Certified correlations of the spin-(½, 1) Heisenberg chain with single-ion anisotropy

Each cell n ∈ ℤ has spins aₙ and bₙ of lengths ½ and 1 (ħ = 1), and

H = Σₙ [aₙ·bₙ + bₙ·aₙ₊₁ + 2 (bᶻₙ)²].

Bound the mean of O = aᶻₙbᶻₙ, averaged over n, in every ground state, and then other correlations.

Bounds, including those on probabilities, are rounded outwards (lower ones down, upper ones up). Widths and probabilities come from the printed bounds.

The spectrum of O runs from −0.5 to 0.5. A matrix-product state of bond dimension χ = 48 has energy at most U = −0.7314 per cell. A ground state of H is a trial state for H + tΣₙO, so if that operator's energy is at least L(t), then t⟨O⟩ ≥ L(t) − U.

For t = 2, that operator is the sum of the translates of

K = a₂·b₂ + b₁·a₂ + 0.5 (bᶻ₁)² + 1.5 (bᶻ₂)² + 2 aᶻ₂bᶻ₂.

The sectors of K begin at −1.0962 for total Sᶻ = ±½, −0.481 for ±3/2 and 4 for ±5/2. So ⟨O⟩ ≥ (−1.097 + 0.7314)/2 ≥ −0.183.

For t = −2, take

K = a₂·b₂ + b₁·a₂ + 1.5 (bᶻ₁)² + 0.5 (bᶻ₂)² − 2 aᶻ₂bᶻ₂.

The sectors of K begin at −0.684 for total Sᶻ = ±½, −0.247 for ±3/2 and 2 for ±5/2. So ⟨O⟩ ≤ (−0.684 + 0.7314)/(−2) ≤ −0.023.

Averaged over translations, any state's density matrix on the consecutive sites b₁, a₂, b₂, a₃, b₃, a₄, b₄ (written b₁…b₄) has equal marginals on its first and last five spins. Minimizing the energy over all such matrices, at round values of t picked with hindsight from the optimization below, gives:

t | L(t) | ⟨O⟩
−5 | −0.723 | ≤ −0.001
−2 | −0.621 | ≤ −0.055
−1 | −0.679 | ≤ −0.052
1 | −0.864 | ≥ −0.133
2 | −0.993 | ≥ −0.131
5 | −1.755 | ≥ −0.205

With t optimized for each side, and shown rounded, the interval closes as follows. Each row rests on separate certificates, which are not printed. Widths are fractions of the operator's spectral range.

best cluster tried of each length, by L(0) | L(0) | best t (lower, upper) | ⟨O⟩ | width | time
b₁a₂b₂ | −0.851 | 3.3, −2.88 | −0.172 to −0.034 | 14% | 0.07 s
a₁…b₂ | −0.851 | 3.3, −3.209 | −0.172 to −0.035 | 14% | 0.1 s
a₁…a₃ | −0.784 | 2.0, −1.99 | −0.151 to −0.049 | 10% | 0.2 s
a₁…b₃ | −0.768 | 1.7, −1.8 | −0.134 to −0.053 | 8.1% | 0.6 s
b₁…b₄ | −0.760 | 1.49, −1.5 | −0.129 to −0.056 | 7.3% | 4 s

Without any U, b₁…b₄ allows −0.5 to 0.5; with U = −0.414 (χ = 1), −0.232 to 0.051; with U = −0.697 (χ = 2), −0.148 to −0.038; with U = −0.7246 (χ = 4), −0.134 to −0.052.

The same method bounds other means. The last two columns, from the density matrix that gives L(0) and from the trial state, are uncertified.

operator | spectral range | proved on b₁…b₄ | width | at L(0) | trial state
aₙ·bₙ | 1.5 | −0.710 to −0.493 | 14% | −0.606 | −0.590
(bᶻₙ)² | 1 | 0.158 to 0.303 | 15% | 0.227 | 0.224
aᶻₙbᶻₙ | 1 | −0.129 to −0.056 | 7.3% | −0.092 | −0.089
aˣₙbˣₙ + aʸₙbʸₙ | 1.414 | −0.587 to −0.427 | 11% | −0.514 | −0.501
aᶻₙaᶻₙ₊₁ | 0.5 | −0.075 to 0.016 | 18% | −0.027 | −0.021
aˣₙaˣₙ₊₁ + aʸₙaʸₙ₊₁ | 1 | 0.174 to 0.275 | 10% | 0.231 | 0.213
bᶻₙbᶻₙ₊₁ | 2 | −0.043 to 0.020 | 3.2% | −0.009 | −0.005
bˣₙbˣₙ₊₁ + bʸₙbʸₙ₊₁ | 2.828 | 0.364 to 0.781 | 15% | 0.587 | 0.545
aᶻₙbᶻₙ₊₁ | 1 | −0.053 to 0.038 | 9.1% | −0.008 | −0.005

These averages over n have consequences. The spins aₙ and bₙ add up to ½ with mean probability 66.2 to 80.7%. The spin bₙ has z component 0 with mean probability 69.7 to 84.2%. The signs of ⟨aᶻₙaᶻₙ₊₁⟩, ⟨bᶻₙbᶻₙ₊₁⟩ and ⟨aᶻₙbᶻₙ₊₁⟩ stay open.